Raising a lower bound a few operators at a time: one C–C σ and one π bond of propiolic acid

Propiolic acid (C₃H₂O₂, SMILES C#CC(=O)O, with its heavy atoms numbered from the left). Bond lengths in Å: C1–C2 1.20. We keep 4 electrons in 6 localized RHF/6-31G* orbitals, and freeze the other 32. Filled in the mean field: 1 = σ(C1–C2), 2 = π(C1–C2). Empty: 3 = π*(C1–C2), 4 = σ*(C1–C2), 5 = outer π(C1–C2), 6 = outer σ(C1–C2). Outer orbitals lie beyond the valence shells.

Let a_p and b_p remove an up and a down electron from orbital p, and E_pq = a_p†a_q + b_p†b_q. Then H = Σ h_pq E_pq + ½ Σ (pq|rs) (E_pq E_rs − δ_qr E_ps) is defined by these rounded integrals, with h_pq = h_qp and (pq|rs) = (qp|rs) = (rs|pq). Any others are set to zero. That can drop small repulsion integrals, apart from their mean field, which we add to h. With that and the rounding, this H is only a model of the active space. Energies are in millihartree.
h11 = −2818, h22 = −1939, h33 = −1587, h44 = −1135, h55 = −868, h66 = −903, h16 = 292, h25 = 367, h34 = 2, h35 = 25, h36 = −2, h45 = 2, h46 = −2, h56 = 1
(11|11) = 767, (11|22) = 550, (11|33) = 541, (11|44) = 731, (11|55) = 524, (11|66) = 539, (22|22) = 487, (22|33) = 492, (22|44) = 550, (22|55) = 442, (22|66) = 437, (33|33) = 524, (33|44) = 567, (33|55) = 438, (33|66) = 430, (44|44) = 751, (44|55) = 514, (44|66) = 519, (55|55) = 431, (55|66) = 413, (66|66) = 443
(12|12) = 84, (13|13) = 30, (14|14) = 136, (15|15) = 56, (16|16) = 83, (23|23) = 138, (24|24) = 35, (25|25) = 73, (26|26) = 35, (34|34) = 51, (35|35) = 36, (45|45) = 30, (46|46) = 26, (56|56) = 31
(11|16) = −153, (11|25) = −164, (11|35) = −24, (22|16) = −54, (22|25) = −96, (22|35) = −17, (33|16) = −58, (33|25) = −97, (33|35) = −16, (44|16) = −140, (44|25) = −161, (44|35) = −26, (55|14) = 27, (55|16) = −66, (55|23) = 28, (55|25) = −89, (55|35) = −22, (66|16) = −69, (66|25) = −77, (66|35) = −13
(12|15) = −57, (12|26) = 30, (12|34) = 60, (12|45) = −10, (12|56) = 38, (13|24) = 32, (13|45) = −25, (14|23) = 104, (14|25) = −10, (14|35) = −48, (14|46) = −32, (15|34) = −42, (15|45) = 11, (15|56) = −20, (16|25) = 53, (23|35) = −32, (24|45) = −28, (25|35) = 17, (26|34) = 19, (26|56) = 21, (34|56) = 25, (35|46) = 15

E₀ is the lowest energy of this finite-basis H for 4 electrons with total spin 0. ⟨H⟩ is linear in the moments γ_pq = ⟨E_pq⟩ and Γ(pq|rs) = ⟨E_pq E_rs⟩ − δ_qr γ_ps, the spin-free one- and two-electron reduced density matrices (RDMs). As H is real, we can take the state to be real, with γ_pq = γ_qp and Γ(pq|rs) = Γ(rs|pq) = Γ(qp|sr). Minimizing ⟨H⟩ over all values of the moments that meet a chosen set of necessary conditions is a semidefinite program, and gives a lower bound (the variational 2-RDM method, or bootstrap).

Our operators are the excitations E_pq, the triplet excitations M_pq = √6 b_p†a_q, the singlet pairs S_pq = b_q a_p + b_p a_q, the triplet pairs T_pq = √6 a_q a_p, the hole pairs S† and T†, and c_p = √2 a_p and c†. The square roots only clear fractions. Averaging a state over all directions of its spin leaves γ and Γ unchanged, so we always do so, for trial states too. Then γ and Γ determine the averages of our operators' products. Normal ordering gives
⟨E_pq†E_rs⟩ = δ_pr γ_qs + Γ(qp|rs)
⟨M_pq†M_rs⟩ = 3δ_pr γ_qs − Γ(qp|rs) − 2Γ(qs|rp)
⟨S_pq†S_rs⟩ = Γ(pr|qs) + Γ(ps|qr)
⟨T_pq†T_rs⟩ = Γ(pr|qs) − Γ(ps|qr)
For holes, add 2δ_pq w_rs + 2δ_rs w_pq − δ_ps w_rq − δ_rq w_ps to each Γ(pq|rs), where w = δ − γ.

The N-representability conditions that we impose are:
- Sum rules, two for the number of electrons and one for the total spin: Σ γ_pp = 4, Σ_r Γ(pq|rr) = 3γ_pq and Σ_r Γ(pr|rq) = 0.
- Box bounds: 0 ≤ γ_pp ≤ 2, 0 ≤ Γ(pp|qq) ≤ 4, and any other γ is within ±1 and Γ within ±2.
- ⟨A†A⟩ ≥ 0 for each single operator A above.
- The square O†O has ⟨O†O⟩ ≥ 0 for every real combination O of the operators in a chosen basis, so that their moment matrix ⟨A†B⟩ is positive semidefinite. It has a block for each type of operator, and the constant 1 counts as type E. Complete blocks give the P (S, T), Q (S†, T†) and G (E, M) conditions.

This H is small enough to diagonalize, so we do that first. To make a trial state, we take the main kets of the exact lowest state, and optimize and round their amplitudes. This trial state, which we don't normalize, gives an upper bound. In its kets, pq creates the singlet pair a_p†b_q† + a_q†b_p†, and pp creates a_p†b_p†.
ψ = 100|11 22⟩ − 15|11 33⟩ − 4|22 44⟩ − 3|11 55⟩ − 2|11 66⟩ + 2|12 34⟩ − 2|14 23⟩ − 2|16 25⟩ − 2|22 55⟩ − 2|22 66⟩ − |11 44⟩ + |33 44⟩
Its energy is U ≈ −6276.934, and its correlation energy, counted from its first ket, is 49. The orbitals hold 1.99, 1.95, 0.05, 0.01, 0.00 and 0.00 electrons. By the gap we mean U minus the lower bound, and by a gain or loss a rise or fall of the lower bound. We also solve with complete blocks beforehand, and use that bound and E₀ to judge our progress and decide when to stop.

We start with the operators that come nearest to annihilating ψ, those whose ⟨A†A⟩ in ψ is under 0.1 times its average over all states with this number and spin:
Block E: all but the constant, E11, E22, E31, E32, E41, E42, E51, E52, E61 and E62
Block M: all but M21, M31, M32, M41, M42, M51, M52, M53, M61, M62 and M63
Block S: all but S11, S12, S13, S22 and S33
Block S†: S11†, S12†, S13†, S14†, S15†, S16†, S22†, S23†, S24†, S25†, S26†
Block T: all but T12 and T13
Block T†: all but T34†, T35†, T36†, T45†, T46† and T56†
Block c: all but c1 and c2
Block c†: c1†, c2†
The bound is then −8198.

At each step we look for single operators or small groups that would rule out the current minimizer, and shortlist them, mainly by cheap estimates that use ψ. We try each candidate by solving again, and keep the one that raises the bound most per operator. Those that we show or work through are picked afterwards: the winner, and a sample that favours large gains and violations. Choices are made before rounding, and ties or very near ties are broken arbitrarily. Gains, losses and computed bounds follow from the rounded gaps, so a very small gain or loss shows as zero. Moments, matrix entries, weights and other diagnostics are each rounded from unrounded values, so they can disagree in the last digits, or show as zero when small. Numbers are computed in floating point unless they are called proved. Proved bounds are rounded outwards, and the windows between them come from the printed numbers, as do percentages. By the minimizer we mean the optimal moments, taken near their analytic centre if they aren't unique.

In tables, O combines the new operators, and perhaps some already in the basis, so that its square has a negative average at the minimizer.

Steps 1 to 7, showing only what we keep:
step | gap | add | O | ⟨O†O⟩ | in ψ | gain
1 | 1921 | E41 | E14 + E23 + E41 | −6.0 | 1.7 | 644
2 | 1277 | M32 | M23 − 0.7 M32 | −5.9 | 1.8 | 365
3 | 912 | E61 | E16 + 0.6 E61 | −1.7 | 0.67 | 362
4 | 550 | S22 | S22 + S55 + S66 | −13 | 3.5 | 277
5 | 272.7 | S11 | S55 + 0.6 S11 | −3.4 | 1.3 | 112.0
6 | 160.7 | M31 | M13 − 0.7 M31 | −5.8 | 2.9 | 102.2
7 | 58.5 | E32 | E14 + 0.2 E32 | −0.089 | 0.041 | 34.2

The dual solution is a certificate: it writes ⟨H⟩ as the bound plus nonnegative terms, such as weighted squares. A term's slack is its value in ψ, so the slacks add up to the gap and show where the bound, or ψ, falls short. In a tight certificate, an operator's square can therefore have a large weight only if the operator nearly annihilates ψ. A certificate's split into squares isn't unique, so squares that we quote in different places can come from different splits. If a square averages to −v at the minimizer, forcing it up to zero should raise the bound by about kv²/2, where k is its stiffness. A new operator often gains more than that, since it allows other squares too. One extra solve gives the stiffness of every square: 1/k = gᵀ(∇²Φ)⁻¹g, where g is the gradient of that average with respect to the independent moments, and Φ = −μ Σ log det is the interior-point solver's barrier, summed over the blocks and scalar inequalities, at the central path's point with μ = gap/200.

Step 8. The gap is 24.25. We try 29 candidates, and show 10.
Slack in each block or other part of the certificate, leaving out any that rounds to zero: E 10.6, M 7.9, S 5.1, T 0.7.
(a) The minimizer has Γ(16|25) = −0.22 (−0.08 in ψ; coefficient 106 in ⟨H⟩, counting every term with this moment), γ22 = 1.93, γ66 = 0.003, Γ(16|61) = 0.000 and Γ(25|52) = 0.01. For O = E16 + 0.1 E52,
⟨O†O⟩ = [γ66 + Γ(16|61)] + 0.01[γ22 + Γ(25|52)] + 0.2Γ(16|25) = 0.003 + 0.019 − 0.044 = −0.022, against 0.0079 in ψ.
Adding E52 would give the enlarged matrix the lowest eigenvalue −0.035, whose eigenvector's square has stiffness 10000, which suggests a gain of 6.1. It gains 9.32.
(b) The minimizer has Γ(35|35) = −0.031 (0.01 in ψ; coefficient 36 in ⟨H⟩), Γ(25|25) = −0.14 (−0.06 in ψ; coefficient 73 in ⟨H⟩), Γ(22|22) = 1.91, Γ(23|23) = −0.30, Γ(33|33) = 0.05 and Γ(55|55) = 0.02. For O = S33 + S55 + 0.2 S22,
⟨O†O⟩ = 2Γ(33|33) + 2Γ(55|55) + 0.08Γ(22|22) + 4Γ(35|35) + 0.8Γ(23|23) + 0.8Γ(25|25) = 0.10 + 0.04 + 0.15 − 0.12 − 0.24 − 0.11 = −0.18, against 0.003 in ψ.
Adding S33 would give eigenvalue −0.11 and stiffness 600, so we expect 3.6. It gains 1.79.
Gains from other candidates: M41 → 2.93; M52 → 0.14; S12 → 2.55; S33† → 0.13; S33†, S44† and S55† → 2.94; S34† → 0.07; S44† → 0.39; S66† → 0.04.
We keep E52, which moves an electron from π(C1–C2) to outer π(C1–C2). To see why E16 and E52 go together, note that E16|16 25⟩ = 2 E52|11 22⟩. These kets have amplitudes −2 and 100 in ψ, so they cancel in E16 + 0.04 E52. Its square averages to 0.00079 in ψ, against 0.0039 for E16 alone. The new certificate has E52 in the square of E16 + 0.57 E25 − 0.16 E14 + 0.08 E52 + …, with weight 411, and its cross terms with E52 supply 65 of the coefficient 106 of Γ(16|25) in ⟨H⟩.

Step 9. The gap is 14.93. We try 29 candidates, and show 11.
Terms with most slack, taking at most one from each block: the square of S55 + 0.89 S44 + 0.69 S66 + 0.13 S11 + … with weight 113 has 2.1; the square of M14 + 0.93 M23 − 0.2 M32 + 0.14 M55 + … with weight 66 has 2.1; the square of E14 − 0.67 E46 + 0.64 E23 − 0.42 E35 + … with weight 174 has 1.5.
(a) The minimizer has Γ(13|24) = −0.10 (0.00 in ψ; coefficient 64 in ⟨H⟩). For A = M14, B = M23, C = M32 and D = M41,
⟨A†A⟩ = 3γ44 − 2Γ(11|44) − Γ(14|41) = 0.031
⟨A†B⟩ = −2Γ(12|34) − Γ(14|32) = 0.039, ⟨B†B⟩ = 3γ33 − 2Γ(22|33) − Γ(23|32) = 0.149
⟨A†C⟩ = −2Γ(13|24) − Γ(14|23) = 0.34, ⟨B†C⟩ = −3Γ(23|23) = 0.89, ⟨C†C⟩ = 3γ22 − 2Γ(22|33) − Γ(23|32) = 5.81
⟨A†D⟩ = −3Γ(14|14) = 0.36, ⟨B†D⟩ = −2Γ(13|24) − Γ(14|23) = 0.34, ⟨C†D⟩ = −2Γ(12|34) − Γ(14|32) = 0.04, ⟨D†D⟩ = 3γ11 − 2Γ(11|44) − Γ(14|41) = 5.94
So O = A + 0.9B − 0.2C − 0.1D has ⟨O†O⟩ = −0.074, against 0.023 in ψ.
Adding M41 would give eigenvalue −0.038 and stiffness 1500, so we expect 1.1. It gains 2.92.
(b) The minimizer has Γ(35|35) = −0.020 (0.009 in ψ; coefficient 36 in ⟨H⟩), Γ(22|22) = 1.93, Γ(23|23) = −0.30, Γ(25|25) = −0.06, Γ(33|33) = 0.044 and Γ(55|55) = 0.008. For O = S33 + 0.9 S55 + 0.2 S22,
⟨O†O⟩ = 2Γ(33|33) + 1.62Γ(55|55) + 0.08Γ(22|22) + 3.6Γ(35|35) + 0.8Γ(23|23) + 0.72Γ(25|25) = 0.088 + 0.013 + 0.154 − 0.072 − 0.240 − 0.043 = −0.100, against 0.003 in ψ.
Adding S33 would give eigenvalue −0.068 and stiffness 440, so we expect 1.0. It gains 1.19.
Gains from other candidates: E11 and E22 → 1.15; E31 → 1.35; M42 → 2.68; M53 → 0.11; M61 → 0.14; S33† → 0.33; S44† and S55† → 1.78; S55† → 0.63; S66† → 0.15.
We keep M41, which moves an electron from σ(C1–C2) to σ*(C1–C2) and flips its spin. Note that M14|22 44⟩ = −M41|11 22⟩. These kets have amplitudes −4 and 100 in ψ, so they cancel in M14 − 0.04 M41. Its square averages to 0.0024 in ψ, against 0.012 for M14 alone. The new certificate has M41 in the square of M14 + 0.93 M23 − 0.18 M32 − 0.07 M41 + …, with weight 56, and its cross terms with M41 supply 25 of the coefficient 136 of Γ(14|14) in ⟨H⟩.

Step 10. The gap is 12.01. We try 30 candidates, and show 8.
Slack by part: E 4.4, M 3.7, S 2.6, S† 0.4, T 0.9.
(a) The minimizer has Γ(13|13) = −0.06 (0.00 in ψ; coefficient 30 in ⟨H⟩) and Γ(11|11) = 1.972 (1.983 in ψ). For A = S11†, B = S22† and C = S33†,
⟨A†A⟩ = 4 − 4γ11 + 2Γ(11|11) = 0.005
⟨A†B⟩ = 2Γ(12|12) = −0.001, ⟨B†B⟩ = 4 − 4γ22 + 2Γ(22|22) = 0.118
⟨A†C⟩ = 2Γ(13|13) = −0.125, ⟨B†C⟩ = 2Γ(23|23) = −0.63, ⟨C†C⟩ = 4 − 4γ33 + 2Γ(33|33) = 3.87
So O = A + 0.7B + 0.14C has ⟨O†O⟩ = −0.021, against 0.025 in ψ.
Adding S33† would give eigenvalue −0.016 and stiffness 1700, so we expect 0.22. It gains 0.46.
(b) The minimizer has Γ(11|33) = 0.110 (0.092 in ψ) and Γ(13|13) = −0.06 (0.00 in ψ; coefficient 30 in ⟨H⟩). For A = M13, B = M24, C = M42 and D = M31,
⟨A†A⟩ = 3γ33 − 2Γ(11|33) − Γ(13|31) = 0.008
⟨A†B⟩ = −2Γ(12|43) − Γ(13|42) = 0.006, ⟨B†B⟩ = 3γ44 − 2Γ(22|44) − Γ(24|42) = 0.020
⟨A†C⟩ = −Γ(13|24) − 2Γ(14|23) = 0.29, ⟨B†C⟩ = −3Γ(24|24) = 0.22, ⟨C†C⟩ = 3γ22 − 2Γ(22|44) − Γ(24|42) = 5.79
⟨A†D⟩ = −3Γ(13|13) = 0.19, ⟨B†D⟩ = −Γ(13|24) − 2Γ(14|23) = 0.29, ⟨C†D⟩ = −2Γ(12|43) − Γ(13|42) = 0.01, ⟨D†D⟩ = 3γ11 − 2Γ(11|33) − Γ(13|31) = 5.79
So O = A + 0.7B − 0.1C − 0.07D has ⟨O†O⟩ = −0.031, against 0.027 in ψ.
Adding M42 would give eigenvalue −0.023 and stiffness 4500, so we expect 1.2. It gains 2.00.
Gains from other candidates: E42 → 0.53; E62 → 0.16; S33 → 1.31; S33†, S44† and S55† → 2.70; S66† → 0.13; T12 → 0.00.
We keep M42, which moves an electron from π(C1–C2) to σ*(C1–C2) and flips its spin. Note that M13|12 34⟩ = M42|11 22⟩ and M13|14 23⟩ = −M42|11 22⟩. In ψ, |12 34⟩, |14 23⟩ and |11 22⟩ have amplitudes 2, −2 and 100, so they cancel in M13 − 0.04 M42. Its square averages to 0.00042 in ψ, against 0.010 for M13 alone. The new certificate has M42 in the square of M13 + 0.51 M24 − 0.09 M45 − 0.05 M42 + …, with weight 110, and its cross terms with M42 supply 18 of the coefficient 35 of Γ(24|24) in ⟨H⟩.

Step 11. The gap is 10.01. We try 28 candidates, and show 9.
(a) The minimizer has Γ(12|34) = −0.027 (−0.022 in ψ; coefficient 120 in ⟨H⟩) and Γ(22|44) = 0.0084 (0.0108 in ψ). For A = T24 and B = T13,
⟨A†A⟩ = Γ(22|44) − Γ(24|42) = 0.01551
⟨A†B⟩ = Γ(12|34) − Γ(14|32) = −0.0516, ⟨B†B⟩ = Γ(11|33) − Γ(13|31) = 0.164
So O = A + 0.3B has ⟨O†O⟩ = −0.00069, against 0.0047 in ψ.
Adding T13 would give eigenvalue −0.0015 and stiffness 17000, so we expect 0.02. It gains 0.04.
(b) The minimizer has γ22 = 1.933 (1.947 in ψ) and Γ(12|21) = −1.918 (−1.935 in ψ; coefficient 84 in ⟨H⟩). For A = M12, B = M34, C = M65 and D = M21,
⟨A†A⟩ = 3γ22 − 2Γ(11|22) − Γ(12|21) = 0.00826
⟨A†B⟩ = −Γ(12|43) − 2Γ(13|42) = 0.00637, ⟨B†B⟩ = 3γ44 − 2Γ(33|44) − Γ(34|43) = 0.01437
⟨A†C⟩ = −Γ(12|56) − 2Γ(16|52) = −0.00891, ⟨B†C⟩ = −Γ(34|56) − 2Γ(36|54) = 0.00026, ⟨C†C⟩ = 3γ55 − 2Γ(55|66) − Γ(56|65) = 0.0234
⟨A†D⟩ = −3Γ(12|12) = 0.0053, ⟨B†D⟩ = −Γ(12|34) − 2Γ(14|32) = −0.0228, ⟨C†D⟩ = −Γ(12|65) − 2Γ(15|62) = 0.0042, ⟨D†D⟩ = 3γ11 − 2Γ(11|22) − Γ(12|21) = 0.164
So O = A − 0.7B + 0.4C − 0.13D has ⟨O†O⟩ = −0.00034, against 0.020 in ψ.
Adding M21 would give eigenvalue −0.00076 and stiffness 10000, so we expect less than 0.01. It gains 0.02.
(c) The minimizer has Γ(15|15) = −0.104 (−0.04 in ψ; coefficient 56 in ⟨H⟩), Γ(15|51) = −0.0060 (−0.0025 in ψ; coefficient 56 in ⟨H⟩), γ11 = 1.99 and γ55 = 0.0079. For O = E15 + 0.05 E51,
⟨O†O⟩ = [γ55 + Γ(15|51)] + 0.0025[γ11 + Γ(15|51)] + 0.1Γ(15|15) = 0.0019 + 0.0050 − 0.0104 = −0.0035, against 0.0026 in ψ.
Adding E51 would give eigenvalue −0.0053 and stiffness 190, so we expect less than 0.01. It gains 0.96.
Gains from other candidates: M51 → 0.58; M51 and M62 → 0.65; M53 → 0.22; M61 → 0.15; S33 → 0.88; S66† → 0.01.
We keep E51, which moves an electron from σ(C1–C2) to outer π(C1–C2). Note that E15|22 55⟩ = E51|11 22⟩. These kets have amplitudes −2 and 100 in ψ, so they cancel in E15 + 0.02 E51. Its square averages to 0.00079 in ψ, against 0.0015 for E15 alone. The new certificate has E51 in the square of E15 − 0.69 E34 − 0.35 E12 + 0.05 E51 + …, with weight 205, and its cross terms with E51 supply 19 of the coefficient 56 of Γ(15|15) in ⟨H⟩.

Step 12. The gap is 9.05. We try 28 candidates, and show 8.
add | lowest eigenvector of the enlarged matrix | eigenvalue −v | eigenvector's square in ψ | k | kv²/2 | gain
E11, E22 | 0.7 E16 + 0.4 E22 − 0.4 E11 + 0.3 E33 + … | −0.0053 | 0.0025 | 25000 | 0.35 | 0.74
M51 | 0.9 M15 + 0.3 M26 − 0.2 M13 − 0.05 M51 + … | −0.0066 | 0.0075 | 6900 | 0.15 | 0.30
M51, M62 | 0.8 M15 + 0.5 M26 − 0.09 M13 + 0.07 M12 + … | −0.017 | 0.0060 | 2500 | 0.36 | 0.85
S12 | 0.8 S56 + 0.6 S34 + 0.07 S12 − 0.05 S45 + … | −0.0068 | 0.00065 | 8100 | 0.19 | 0.73
S33 | 0.7 S33 + 0.7 S55 + 0.2 S66 + 0.1 S22 + … | −0.061 | 0.0049 | 350 | 0.65 | 0.91
S33†, S44†, S55† | 0.8 S11† + 0.6 S22† − 0.2 S16† + 0.1 S33† + … | −0.030 | 0.0084 | 1300 | 0.59 | 1.30
S55† | 0.9 S11† − 0.4 S16† − 0.08 S23† + 0.04 S55† + … | −0.0037 | 0.011 | 7400 | 0.05 | 0.05
T12 | 0.8 T56 + 0.5 T34 − 0.1 T15 − 0.03 T12 + … | −0.0051 | 0.00026 | 23000 | 0.30 | 0.34
We keep S33, which takes a singlet pair from π*(C1–C2). Note that S33|11 33⟩ = S22|11 22⟩. These kets have amplitudes −15 and 100 in ψ, so they cancel in S33 + 0.15 S22. Its square averages to 0.00013 in ψ, against 0.088 for S33 alone. The new certificate has S33 in the square of S33 + 0.17 S22 + 0.16 S55 − 0.08 S16 + …, with weight 55, and its cross terms with S33 supply 37 of the coefficient 138 of Γ(23|23) in ⟨H⟩.

Step 13. The gap is 8.14. We try 27 candidates, and show 9.
(a) The minimizer has Γ(13|13) = −0.032 (0.000 in ψ; coefficient 30 in ⟨H⟩) and Γ(22|22) = 1.931 (1.941 in ψ). For A = S11†, B = S22† and C = S33†,
⟨A†A⟩ = 4 − 4γ11 + 2Γ(11|11) = 0.008
⟨A†B⟩ = 2Γ(12|12) = −0.0030, ⟨B†B⟩ = 4 − 4γ22 + 2Γ(22|22) = 0.111
⟨A†C⟩ = 2Γ(13|13) = −0.065, ⟨B†C⟩ = 2Γ(23|23) = −0.626, ⟨C†C⟩ = 4 − 4γ33 + 2Γ(33|33) = 3.88
So O = A + 0.9B + 0.16C has ⟨O†O⟩ = −0.0093, against 0.027 in ψ.
Adding S33† would give eigenvalue −0.0073 and stiffness 2200, so we expect 0.06. It gains 0.13.
(b) The minimizer has Γ(55|66) = 0.0000 (0.0015 in ψ) and Γ(16|25) = −0.105 (−0.077 in ψ; coefficient 106 in ⟨H⟩). For A = T56 and B = T12,
⟨A†A⟩ = Γ(55|66) − Γ(56|65) = 0.0000
⟨A†B⟩ = Γ(15|26) − Γ(16|25) = 0.13, ⟨B†B⟩ = Γ(11|22) − Γ(12|21) = 5.79
So O = A − 0.02B has ⟨O†O⟩ = −0.0029, against less than 0.00001 in ψ.
Adding T12 would give eigenvalue −0.0046 and stiffness 23000, so we expect 0.24. It gains 0.27.
(c) The minimizer has Γ(16|25) = −0.105 (−0.077 in ψ; coefficient 106 in ⟨H⟩) and Γ(35|46) = −0.0002 (0.0023 in ψ; coefficient 30 in ⟨H⟩). For A = S56, B = S34 and C = S12,
⟨A†A⟩ = Γ(55|66) + Γ(56|65) = 0.000
⟨A†B⟩ = Γ(35|46) + Γ(36|45) = −0.0004, ⟨B†B⟩ = Γ(33|44) + Γ(34|43) = 0.008
⟨A†C⟩ = Γ(15|26) + Γ(16|25) = −0.076, ⟨B†C⟩ = Γ(13|24) + Γ(14|23) = −0.129, ⟨C†C⟩ = Γ(11|22) + Γ(12|21) = 1.94
So O = A + 0.8B + 0.1C has ⟨O†O⟩ = −0.012, against 0.0020 in ψ.
Adding S12 would give eigenvalue −0.0074 and stiffness 8800, so we expect 0.24. It gains 0.86.
Gains from other candidates: E62 → 0.20; M51 and M62 → 0.99; M62 → 0.11; S33†, S44† and S55† → 1.35; S33† and S55† → 0.63; T13 → 0.18.
We keep S12, which takes a singlet pair from σ(C1–C2) and π(C1–C2).

Step 14. The gap is 7.28. We try 24 candidates, and show 8.
Slack by part: E 3.0, M 2.2, S 1.1, T 1.0.
(a) The minimizer has Γ(15|26) = 0.062 (0.039 in ψ; coefficient 0 in ⟨H⟩) and Γ(26|26) = −0.062 (−0.039 in ψ; coefficient 35 in ⟨H⟩). For A = E15, B = E26, C = E51 and D = E62,
⟨A†A⟩ = γ55 + Γ(15|51) = 0.0022
⟨A†B⟩ = Γ(15|62) = −0.0020, ⟨B†B⟩ = γ66 + Γ(26|62) = 0.0022
⟨A†C⟩ = Γ(15|15) = −0.062, ⟨B†C⟩ = Γ(15|26) = 0.062, ⟨C†C⟩ = γ11 + Γ(15|51) = 1.98
⟨A†D⟩ = Γ(15|26) = 0.062, ⟨B†D⟩ = Γ(26|26) = −0.062, ⟨C†D⟩ = Γ(15|62) = 0.00, ⟨D†D⟩ = γ22 + Γ(26|62) = 1.93
So O = A − B + 0.06C − 0.06D has ⟨O†O⟩ = −0.0073, against 0.0018 in ψ.
Adding E62 would give eigenvalue −0.0039 and stiffness 67000, so we expect 0.51. It gains 0.78.
(b) The minimizer has Γ(15|26) = 0.062 (0.039 in ψ; coefficient 0 in ⟨H⟩) and Γ(16|25) = −0.098 (−0.077 in ψ; coefficient 106 in ⟨H⟩). For A = T56 and B = T12,
⟨A†A⟩ = Γ(55|66) − Γ(56|65) = 0.0002
⟨A†B⟩ = Γ(15|26) − Γ(16|25) = 0.160, ⟨B†B⟩ = Γ(11|22) − Γ(12|21) = 5.79
So O = A − 0.03B has ⟨O†O⟩ = −0.0042, against 0.00059 in ψ.
Adding T12 would give eigenvalue −0.0063 and stiffness 26000, so we expect 0.52. It gains 0.52.
(c) The minimizer has Γ(45|54) = −0.0018 (0.0000 in ψ; coefficient 30 in ⟨H⟩) and Γ(15|34) = 0.004 (0.000 in ψ; coefficient −84 in ⟨H⟩). For A = S45 and B = S13,
⟨A†A⟩ = Γ(44|55) + Γ(45|54) = 0.0001
⟨A†B⟩ = Γ(14|35) + Γ(15|34) = 0.0069, ⟨B†B⟩ = Γ(11|33) + Γ(13|31) = 0.05
So O = A − 0.1B has ⟨O†O⟩ = −0.00078, against 0.00044 in ψ.
Adding S13 would give eigenvalue −0.0010 and stiffness 74000, so we expect 0.04. It gains 0.09.
Gains from other candidates: E22 → 0.04; M21 → 0.04; M61 → 0.24; S33† and S44† → 0.62; S33†, S44† and S66† → 1.24.
We keep E62, which moves an electron from π(C1–C2) to outer σ(C1–C2).

Step 15. The gap is 6.50. We try 24 candidates, and show 9.
Terms with most slack: the square of M12 + 0.66 M65 + 0.39 M15 + 0.21 M56 + … with weight 63 has 0.9; the square of S66 + 0.89 S55 + 0.59 S44 + 0.37 S33 + … with weight 92 has 0.7; the square of E34 − 0.57 E15 + 0.47 E21 + 0.46 E12 + … with weight 235 has 0.6.
add | eigenvector | −v | in ψ | k | kv²/2 | gain
1, E11 | 0.7 E16 + 0.3 E25 − 0.3 E11 + 0.6 + … | −0.0019 | 0.00071 | 280000 | 0.51 | 0.63
1, E22 | 0.7 E16 + 0.3 E25 + 0.3 E22 − 0.5 + … | −0.0019 | 0.00076 | 230000 | 0.42 | 0.63
M51, M62 | 0.8 M15 + 0.4 M26 + 0.3 M12 − 0.3 M13 + … | −0.0060 | 0.0035 | 9500 | 0.17 | 0.25
M61 | 0.9 M16 + 0.3 M11 − 0.2 M22 − 0.03 M61 + … | −0.0051 | 0.0037 | 30000 | 0.39 | 0.36
M62 | 0.7 M12 + 0.5 M15 − 0.3 M13 − 0.018 M62 + … | −0.0010 | 0.0077 | 44000 | 0.02 | 0.06
S33†, S44† | 0.8 S11† + 0.6 S22† − 0.2 S16† + 0.1 S33† + … | −0.015 | 0.010 | 2200 | 0.25 | 0.57
S33†, S44†, S55† | 0.8 S11† + 0.6 S22† − 0.2 S16† + 0.1 S33† + … | −0.022 | 0.0063 | 2000 | 0.48 | 1.14
S33†, S44†, S55†, S66† | 0.8 S11† + 0.6 S22† − 0.2 S16† + 0.1 S33† + … | −0.028 | 0.0041 | 2000 | 0.78 | 1.85
S44† | 0.9 S11† − 0.4 S16† − 0.05 S25† + 0.04 S44† + … | −0.0027 | 0.0053 | 8800 | 0.03 | 0.05
We keep S33†, S44†, S55† and S66†.

Step 16. The gap is 4.65. We try 23 candidates, and show 9.
add | eigenvector | −v | in ψ | k | kv²/2 | gain
1, E11 | 0.6 E16 + 0.5 E25 − 0.2 E11 + 0.5 + … | −0.0018 | 0.00068 | 220000 | 0.36 | 0.46
1, E22 | 0.6 E16 + 0.5 E25 + 0.2 E22 − 0.5 + … | −0.0018 | 0.00076 | 180000 | 0.29 | 0.46
E11, E22 | 0.6 E16 + 0.5 E25 + 0.3 E22 − 0.3 E11 + … | −0.0037 | 0.0016 | 40000 | 0.27 | 0.46
E31 | 0.6 E24 + 0.5 E13 − 0.5 E15 + 0.013 E31 + … | −0.00034 | 0.0010 | 360000 | 0.02 | 0.05
M21 | 0.6 M15 + 0.4 M12 − 0.4 M26 + 0.08 M21 + … | −0.00043 | 0.0035 | 57000 | 0.01 | 0.02
M51 | 0.7 M15 + 0.4 M12 + 0.3 M65 − 0.03 M51 + … | −0.0018 | 0.0058 | 15000 | 0.02 | 0.04
M51, M62 | 0.7 M15 + 0.5 M26 + 0.3 M12 − 0.2 M24 + … | −0.0064 | 0.0028 | 9800 | 0.20 | 0.27
S13 | 0.8 S45 + 0.3 S15 − 0.3 S26 − 0.1 S13 + … | −0.00073 | 0.00085 | 120000 | 0.03 | 0.07
T12 | 0.8 T56 + 0.6 T34 + 0.07 T45 − 0.03 T12 + … | −0.0038 | 0.00021 | 30000 | 0.22 | 0.17
We keep the constant and E11.

Step 17. The gap is 4.19. We try 15 candidates, and show 8.
Slack by part: E 1.63, M 0.73, S 0.56, S† 0.16, T 1.11.
Terms with most slack: the square of M44 + 0.85 M33 + 0.42 M11 + 0.31 M22 + … with weight 119 has 0.6; the square of T14 + 0.49 T23 − 0.14 T35 + … with weight 230 has 0.5.
(a) The minimizer has Γ(13|31) = −0.053 (−0.048 in ψ; coefficient 30 in ⟨H⟩) and Γ(13|42) = −0.0015 (0.0000 in ψ; coefficient 64 in ⟨H⟩). For A = E13, B = E24 and C = E42,
⟨A†A⟩ = γ33 + Γ(13|31) = 0.0012
⟨A†B⟩ = Γ(13|42) = −0.0015, ⟨B†B⟩ = γ44 + Γ(24|42) = 0.0019
⟨A†C⟩ = Γ(13|24) = −0.017, ⟨B†C⟩ = Γ(24|24) = −0.041, ⟨C†C⟩ = γ22 + Γ(24|42) = 1.93
So O = A + B + 0.03C has ⟨O†O⟩ = −0.0016, against 0.0012 in ψ.
Adding E42 would give eigenvalue −0.0010 and stiffness 240000, so we expect 0.12. It gains 0.18.
(b) The minimizer has Γ(22|44) = 0.0078 (0.0108 in ψ) and Γ(12|34) = −0.026 (−0.022 in ψ; coefficient 120 in ⟨H⟩). For A = T24 and B = T13,
⟨A†A⟩ = Γ(22|44) − Γ(24|42) = 0.0147
⟨A†B⟩ = Γ(12|34) − Γ(14|32) = −0.0507, ⟨B†B⟩ = Γ(11|33) − Γ(13|31) = 0.154
So O = A + 0.3B has ⟨O†O⟩ = −0.0019, against 0.0047 in ψ.
Adding T13 would give eigenvalue −0.0028 and stiffness 25000, so we expect 0.10. It gains 0.09.
(c) The minimizer has Γ(36|45) = 0.0028 (0.0000 in ψ; coefficient 0 in ⟨H⟩) and Γ(35|46) = 0.0014 (0.0023 in ψ; coefficient 30 in ⟨H⟩). For A = T56, B = T34 and C = T12,
⟨A†A⟩ = Γ(55|66) − Γ(56|65) = 0.0011
⟨A†B⟩ = Γ(35|46) − Γ(36|45) = −0.0014, ⟨B†B⟩ = Γ(33|44) − Γ(34|43) = 0.003
⟨A†C⟩ = Γ(15|26) − Γ(16|25) = 0.11, ⟨B†C⟩ = Γ(13|24) − Γ(14|23) = 0.11, ⟨C†C⟩ = Γ(11|22) − Γ(12|21) = 5.80
So O = A + 0.7B − 0.03C has ⟨O†O⟩ = −0.0054, against 0.00033 in ψ.
Adding T12 would give eigenvalue −0.0034 and stiffness 31000, so we expect 0.18. It gains 0.14.
Gains from other candidates: E31 → 0.05; M52 → 0.07; M53 → 0.13; M63 → 0.00; S13 → 0.08.
We keep E42, which moves an electron from π(C1–C2) to σ*(C1–C2).

With 21 operators added, the bound is −6280.94 and the gap is 4.01. We stop here, because little is left to gain in this way.

To judge what completing one block would gain, we can add up kv²/2 over the negative eigenvectors that it would have at the last minimizer:
block | lowest eigenvalue | Σ kv²/2 | gain
E | −0.00015 | 0.01 | 0.03
M | −0.0051 | 0.22 | 0.34
S | −0.0010 | 0.05 | 0.09
S† | −0.000069 | <0.01 | 0.01
T | −0.0040 | 0.32 | 0.24
T† | 0.0077 | 0 | 0.00
Completing every block, which gives all of P, Q and G, would leave a gap of 3.37. Adding the T1 and T2 conditions as well, ⟨O†O + OO†⟩ ≥ 0 for every cubic O, would leave 0.949.

Call an orbital full if it holds over 1.5 electrons in ψ, empty if under 0.5, and otherwise half-full. This is what the bound loses when a whole class of operators is taken out of the basis, leaving aside the constant and any linear operators:
block | takes electrons from | puts them into | operators | loss
E | full | full | 3 | 5.12
E | empty | full | 8 | 263.7
E | full | empty | 7 | 260.0
E | empty | empty | 16 | 11.84
M | full | full | 3 | 0.01
M | empty | full | 8 | 2.02
M | full | empty | 4 | 1.90
M | empty | empty | 14 | 0.15
S | full, full | – | 3 | 5.26
S | empty, full | – | 7 | 0.62
S | empty, empty | – | 10 | 5.95
S† | – | full, full | 3 | 1.79
S† | – | empty, full | 8 | 0.03
S† | – | empty, empty | 4 | 1.79
T | empty, full | – | 7 | 1.32
T | empty, empty | – | 6 | 0.25
T† | – | full, full | 1 | 0.00
T† | – | empty, full | 8 | 0.00

The sum-of-squares certificate for the conditions that we chose, rounded to rational numbers and verified in exact arithmetic, proves E₀ ≥ −6280.95. These are some of its main squares:
weight | operator | slack
703 | E14 + 0.21 E23 + 0.1 E32 − 0.07 E53 + … | 0.33
406 | E16 + 0.54 E25 − 0.2 E11 + 0.4 + … | 0.25
247 | E12 + 0.46 E43 + 0.37 E65 − 0.28 E34 + … | 0.37
170 | E23 − 0.37 E46 − 0.23 E35 + 0.2 E64 + … | 0.23
115 | S11† + 0.33 S22† + 0.06 S33† − 0.05 S25† + … | 0.16
70 | M14 + 0.71 M23 − 0.14 M32 + 0.11 M46 + … | 0.08
Since E14 takes an electron from the nearly empty σ*(C1–C2), it nearly annihilates ψ, and its square averages to only 0.010 there.

With the trial state, we have proved −6280.95 ≤ E₀ ≤ −6276.93, a window of 4.02, or 8.2% of ψ's correlation energy. Our earlier diagonalization gave E₀ ≈ −6277.86, so the lower bound is off by 3.09 and the upper by 0.93.